Bounds on the spin states of a dimer of σ-bonded four-orbital ions with eight electrons

The cluster has eight orbitals and eight electrons, with model parameters in eV:
- ions A and B: orbitals σ, a, b and c at ε = 0; U = 1.5, J = 0.3
Each atom has Σ εᵢnᵢ + U Σ nᵢ↑nᵢ↓, plus Kanamori's (U − 5J/2)nᵢnⱼ − 2J Sᵢ·Sⱼ + J(c†ᵢ↑c†ᵢ↓cⱼ↓cⱼ↑ + h.c.) for each pair of its orbitals. The hopping −t Σσ (c†ᵢσ cⱼσ + h.c.) has t = 0.4 for A(σ)–B(σ).

E(S) is this finite model's lowest energy with total spin S, measured from 7.2 eV, the rounded minimum without hopping. Which spin is lowest, and how much of the Hilbert space does a proof need?

Bounds are rounded outwards (lower ones down, upper ones up, after a tiny safety margin that can shift even round values). Differences and percentages come from the printed numbers, and those marked ≤ are rounded up.

Write n(s) for an atom with n electrons and spin s. The atomic multiplets used below are
- A and B: 3(3/2) at 1.8; 3(1/2) at 2.7; 4(2) at 3.6; 4(1) at 4.8; 4(0) at 5.4; 5(3/2) at 7.8; 5(1/2) at 8.7

Sort the states of spin S into classes by the multiplet on each atom, merging classes that differ by a symmetry of the bond pattern. If a state's parts have lengths xₖ, then ⟨H⟩ ≥ Σ fₖxₖ² − 2Σ τₖₗxₖxₗ, where fₖ is class k's atomic energy and τₖₗ, for l < k, is the norm of the hopping between two classes. So this comparison matrix's lowest eigenvalue bounds E(S) from below. H also conserves the parity of the electron count in each of {A(σ), B(σ)}, A(a), A(b), A(c), B(a), B(b) and B(c), so each parity sector can have its own matrix, and E(S) is at least the least of their bounds. Numerically a lowest state lies in (even, odd, odd, odd, odd, odd, odd) for S = 0 and 3. There the matrix has five classes for S = 0 and three classes for S = 3.

class | A B | f | τ to earlier rows, S = 0 | τ to earlier rows, S = 3 | x² at the bound, S = 0 | true weight
1 | 4(2) 4(2) | 0 | – | – | 0.936 | 0.936
2 | 4(2) 4(1) | 1.2 | no such state | – | – | –
3 | 4(1) 4(1) | 2.4 | – | no such state | 0.002 | 0.002
4 | 5(3/2) 3(3/2) | 2.4 | 0.632 to 1, 0.490 to 3 | 0.400 to 1, 0.693 to 2 | 0.062 | 0.062
5 | 4(0) 4(0) | 3.6 | – | no such state | <10⁻⁵ | <10⁻⁵
6 | 5(1/2) 3(1/2) | 4.2 | 0.693 to 3, 0.400 to 5 | no such state | 0.00006 | <10⁻⁵

With their entries unrounded, the matrices' lowest eigenvalues are at least −0.1624 and −0.0762. Next, keep all states below a cut in f. Alone they give an upper bound. Keeping their coupling to the rest, whose own block is replaced by floors from its comparison matrix, gives a lower bound. For S = 0 the cuts keep 1 and 114 of 1764 states. The last row is a verified diagonalization, and the others took 67 s in all.

method | E(0) | E(1) | E(2) | E(3)
classes by charge alone | ≥ −0.247 | ≥ −0.247 | ≥ −0.247 | ≥ −0.243
classes by multiplet | ≥ −0.172 | ≥ −0.160 | ≥ −0.131 | ≥ −0.080
classes by multiplet and parity | ≥ −0.163 | ≥ −0.151 | ≥ −0.124 | ≥ −0.077
cut at 1 eV | [−0.163, 0.001] | [−0.151, 0.001] | [−0.124, 0.001] | [−0.077, 0.001]
cut at 3 eV | [−0.163, −0.162] | [−0.150, −0.149] | [−0.123, −0.122] | [−0.077, −0.076]
all states | [−0.1621, −0.1620] | [−0.1493, −0.1492] | [−0.1222, −0.1221] | [−0.0762, −0.0761]

For S = 0 the multiplet bound in the sector shown misses by at most 0.0004 eV. The ground state is a singlet, as the same diagonalization puts the spins not shown at or above −0.01 eV, and the triplet is 12.7 to 12.9 meV higher. Given its upper bound, the rows down to classes by multiplet already exclude the other spins shown.

With every hopping scaled, the bound by multiplet and parity and a numerical eigenvector give these brackets.

factor | E(0) | E(1) | E(2) | E(3) | width/|E(0)|
0.25 | [−0.01040, −0.01039] | [−0.00938, −0.00937] | [−0.00732, −0.00731] | [−0.00421, −0.00420] | ≤0.10%
0.5 | [−0.04139, −0.04137] | [−0.03751, −0.03748] | [−0.02958, −0.02955] | [−0.01726, −0.01725] | ≤0.05%
1.5 | [−0.3545, −0.3521] | [−0.3382, −0.3308] | [−0.294, −0.283] | [−0.19733, −0.19732] | 0.68%
2 | [−0.6069, −0.5976] | [−0.602, −0.571] | [−0.555, −0.512] | [−0.40001, −0.39999] | 1.6%